The anatomy of a DQG certificate for doublet B₂⁻ at 3.2 Å, (7e, 8o)

The bond is stretched from 1.58 to 3.2 Å. H is the Coulomb Hamiltonian of 7 electrons in the 8 natural orbitals of a ²Ag CASSCF/6-31G solution, with 2 inner orbitals (1 ag, 1 b₁u) kept full. This finite model is defined by its integrals in double precision, and its lower bounds say nothing about the continuum.

Orbitals (D2h labels; main atomic weights):
1 (ag): σ; B 2s 99%
2 (b₁u): σ*; B 2s 97%
3 (b₃u): π; B 2p 99%
4 (ag): σ; B 2p 97%
5 (b₂g): π*; B 2p 99%
6 (b₁u): σ*; B 2p 97%
7 (b₂u): π; B 2p 100%
8 (b₃g): π*; B 2p 100%

The determinant Φ with occupations |22210000⟩ and unpaired spins up lies at −48.8970 hartree. E is H's lowest doublet eigenvalue, in millihartree (mEh) from there, and −E will be called the correlation energy. Which spin and symmetry blocks of the D, Q and G conditions carry the lower bound, and which squares hold its slack?

Energy bounds are rounded outwards (lower ones down, upper ones up). The gaps and percentages that follow come from the printed numbers, except the channels' shares in Φ and Ψ, which are rounded to add up to 100%.

⟨H⟩ is linear in the one- and two-electron density matrices (the moments), so its minimum under conditions that every state obeys is a lower bound, here certified in interval arithmetic. The minimizing moments are called the optimum. With annihilators a, occupations n = a†a and their total N, ⟨B†B⟩ ≥ 0 for any linear combination B of monomials aa (D), a†a† (Q) or a†a (G). For aaa (T1) or a†aa (T2), the three-electron terms cancel in ⟨B†B + BB†⟩ ≥ 0. T2′ is ⟨B†B + CC†⟩ ≥ 0, where C is of type a†aa and B adds single annihilators to it. The moments are averaged over the doublet (Φ's and Ψ's below, too), and obey the sum rules ⟨S²⟩ = 3/4 and ⟨X(N − 7)⟩ = 0 for X = 1 or a†a. So the 7 electrons form 15/2 singlet and 27/2 triplet pairs, and the 9 holes 12 and 24. The singlet operators are P(p,q) = (a_p↑a_q↓ + a_q↑a_p↓)/√2, P(p,p) = a_p↑a_p↓ and C(p,q) = (a†_p↑a_q↑ + a†_p↓a_q↓)/√2, and the triplets are represented by R(p,q) = a_p↑a_q↑ and M(p,q) = a†_p↑a_q↓. Each condition thus splits into a singlet and a triplet channel, which are matrices with a row for each operator.

Full CI (308 ²Ag functions) gives a state Ψ with the leading weights |22210000⟩ 0.618, |22012000⟩ 0.271, |22101100⟩ 0.025, |11210011⟩ 0.018, |11012011⟩ 0.0078, |20210002⟩ 0.0051 and occupations 1.931, 1.910, 1.374, 0.981, 0.627, 0.064, 0.058, 0.055. Another doublet lies only about 8.0 mEh higher, so an optimum may resemble a mixture of states more than Ψ. Ψ proves E ≤ −168.7 and is numerically exact, so a lower bound's gap to that is its own slack. DQG gives E ≥ −229.2 in 0.08 s, a gap of 60.5 mEh, or 36% of the correlation energy.

The multipliers found write H − L = Σ w B†B, with L the bound and w ≥ 0 in mEh, up to the sum rules and the spin average. So in Φ the squares add up to −L = 229.2 mEh. These are the largest, with the leading terms of each normalized B (all such details are uncertified).
block | terms of B that annihilate Φ | its other terms | w | ⟨B†B⟩ in Φ | product
G singlet B₁u | 0.41 C(4,6) − 0.40 C(1,2) + 0.37 C(7,8) + … | −0.30 C(5,3) + 0.19 C(6,4) − 0.08 C(4,2) + … | 1033 | 0.11 | 114
Q singlet Ag | 0.65 P†(1,1) + 0.62 P†(2,2) + 0.20 P†(3,3) + … | 0.19 P†(5,5) + 0.16 P†(6,6) + 0.16 P†(7,7) + 0.15 P†(8,8) | 227 | 0.11 | 25.0
Q singlet B₁u | 0.88 P†(1,2) + 0.28 P†(3,5) + 0.15 P†(2,4) + … | −0.27 P†(4,6) − 0.22 P†(7,8) | 233 | 0.086 | 20.0
D singlet Ag | 0.79 P(5,5) − 0.29 P(8,8) − 0.25 P(7,7) + … | 0.48 P(3,3) + … | 53.0 | 0.23 | 12.2
That is 75% of the sum.

In Ψ they add up to the gap, and the bound would be exact if every B annihilated Ψ. These are the largest there.
block | terms of B that annihilate Φ | its other terms | w | ⟨B†B⟩ in Ψ | product
G singlet B₁u | 0.41 C(4,6) − 0.40 C(1,2) + 0.37 C(7,8) + … | −0.30 C(5,3) + 0.19 C(6,4) − 0.08 C(4,2) + … | 1033 | 0.018 | 18.6
G singlet B₃u | 0.69 C(1,3) + 0.67 C(2,5) + 0.12 C(5,6) + … | 0.15 C(5,2) + 0.07 C(4,3) | 161 | 0.034 | 5.47
G singlet B₂g | 0.72 C(2,3) + 0.64 C(1,5) + 0.18 C(4,5) + … | 0.11 C(5,1) + 0.09 C(6,3) + 0.04 C(5,4) | 134 | 0.035 | 4.69
Q singlet B₁u | 0.88 P†(1,2) + 0.28 P†(3,5) + 0.15 P†(2,4) + … | −0.27 P†(4,6) − 0.22 P†(7,8) | 233 | 0.020 | 4.66
That is 55% of the sum.

Each channel's share of those two sums, over all its squares before rounding, and the bound without it:
channel | rows | in Φ | in Ψ | E ≥ without it | factor on the gap
D singlet | 36 | 16% | 15% | −278.1 | ×1.81
D triplet | 28 | < 1% | 2% | −231.3 | ×1.03
Q singlet | 36 | 20% | 15% | −259.3 | ×1.50
Q triplet | 28 | < 1% | < 1% | −229.2 | ×1.00
G singlet | 64 | 64% | 62% | −1850 | ×27.8
G triplet | 64 | < 1% | 6% | −285.9 | ×1.94

Without the G singlet, the optimum violates G, for example on orbitals 3 [π], 5 [π*], 7 [π] and 8 [π*]. Take B₁ = a†₅↑a₃↑ and B₂ = a†₇↑a₈↑.
rounded mean of | Ψ | optimum
B₁†B₁ = n₃↑(1−n₅↑) = n₃↑ − n₃↑n₅↑ | 0.679 | 0.364
B₂†B₂ = (1−n₇↑)n₈↑ = n₈↑ − n₇↑n₈↑ | 0.027 | 0.259
B₁†B₂ = a†₃↑a₅↑a†₇↑a₈↑ = a†₃↑a†₇↑a₈↑a₅↑ | 0.000 | 0.492
In the last column the cross term's size exceeds the Cauchy–Schwarz limit √(0.364×0.259) = 0.307. For B = B₁ − B₂, ⟨B†B⟩ = 0.364 + 0.259 − 2×0.492 = −0.361, against 0.706 in Ψ.

Without the G triplet, the optimum violates G, for example on orbitals 1 [σ] and 2 [σ*]. For B = a†₁↑a₂↓, B†B = (1−n₁↑)n₂↓ = n₂↓ − n₁↑n₂↓ has the mean 0.017 in Ψ, but −0.114 in that optimum.

Without the D singlet, the optimum violates D, for example on orbitals 3 [π] and 5 [π*]. Take B₁ = a₃↓a₃↑ and B₂ = a₅↓a₅↑.
rounded mean of | Ψ | optimum
B₁†B₁ = n₃↑n₃↓ | 0.671 | 0.126
B₂†B₂ = n₅↑n₅↓ | 0.298 | 0.075
B₁†B₂ = a†₃↑a†₃↓a₅↓a₅↑ | −0.445 | −0.260
In the last column the cross term's size exceeds the Cauchy–Schwarz limit √(0.126×0.075) = 0.097. For B = B₁ + B₂, ⟨B†B⟩ = 0.126 + 0.075 − 2×0.260 = −0.319, against 0.079 in Ψ.

Without the Q singlet, the optimum violates Q, for example on orbitals 3 [π] and 4 [σ]. Take B₁ = a†₃↑a†₃↓ and B₂ = a†₄↑a†₄↓.
rounded mean of | Ψ | optimum
B₁†B₁ = (1−n₃↑)(1−n₃↓) = 1 − n₃↑ − n₃↓ + n₃↑n₃↓ | 0.297 | 0.170
B₂†B₂ = (1−n₄↑)(1−n₄↓) = 1 − n₄↑ − n₄↓ + n₄↑n₄↓ | 0.028 | 0.041
B₁†B₂ = a₃↓a₃↑a†₄↑a†₄↓ = a†₄↑a†₄↓a₃↓a₃↑ | 0.001 | −0.137
In the last column the cross term's size exceeds the Cauchy–Schwarz limit √(0.170×0.041) = 0.083. For B = B₁ + B₂, ⟨B†B⟩ = 0.170 + 0.041 − 2×0.137 = −0.063, against 0.327 in Ψ.

Without the D triplet, the optimum violates D, for example on orbitals 4 [σ] and 6 [σ*]. For B = a₆↑a₄↑, B†B = n₄↑n₆↑ has the mean 0.010 in Ψ, but −0.036 in that optimum.

Dropping a single symmetry block of G gives these lower bounds, and factors on the gap.
symmetry | rows | singlet | triplet
Ag | 12 | −264.4 (×1.58) | −281.5 (×1.86)
B₁g | 4 | −229.2 (×1.00) | −229.2 (×1.00)
B₂g | 8 | −248.0 (×1.31) | −229.2 (×1.00)
B₃g | 8 | −245.1 (×1.26) | −229.2 (×1.00)
Au | 4 | −229.2 (×1.00) | −229.2 (×1.00)
B₁u | 12 | −1835 (×27.5) | −243.8 (×1.24)
B₂u | 8 | −256.3 (×1.45) | −229.2 (×1.00)
B₃u | 8 | −259.4 (×1.50) | −229.2 (×1.00)

Adding three-index channels to DQG, one at a time:
added | rows | E ≥ | gap closed | seconds
T1 doublet | 168 | −213.6 | 26% | 0.1
T1 quartet | 56 | −229.0 | 0.3% | 0.09
T2′ doublet | 520 | −191.0 | 63% | 0.5
T2′ quartet | 224 | −213.2 | 26% | 0.2
all four | 968 | −190.1 | 65% | 0.7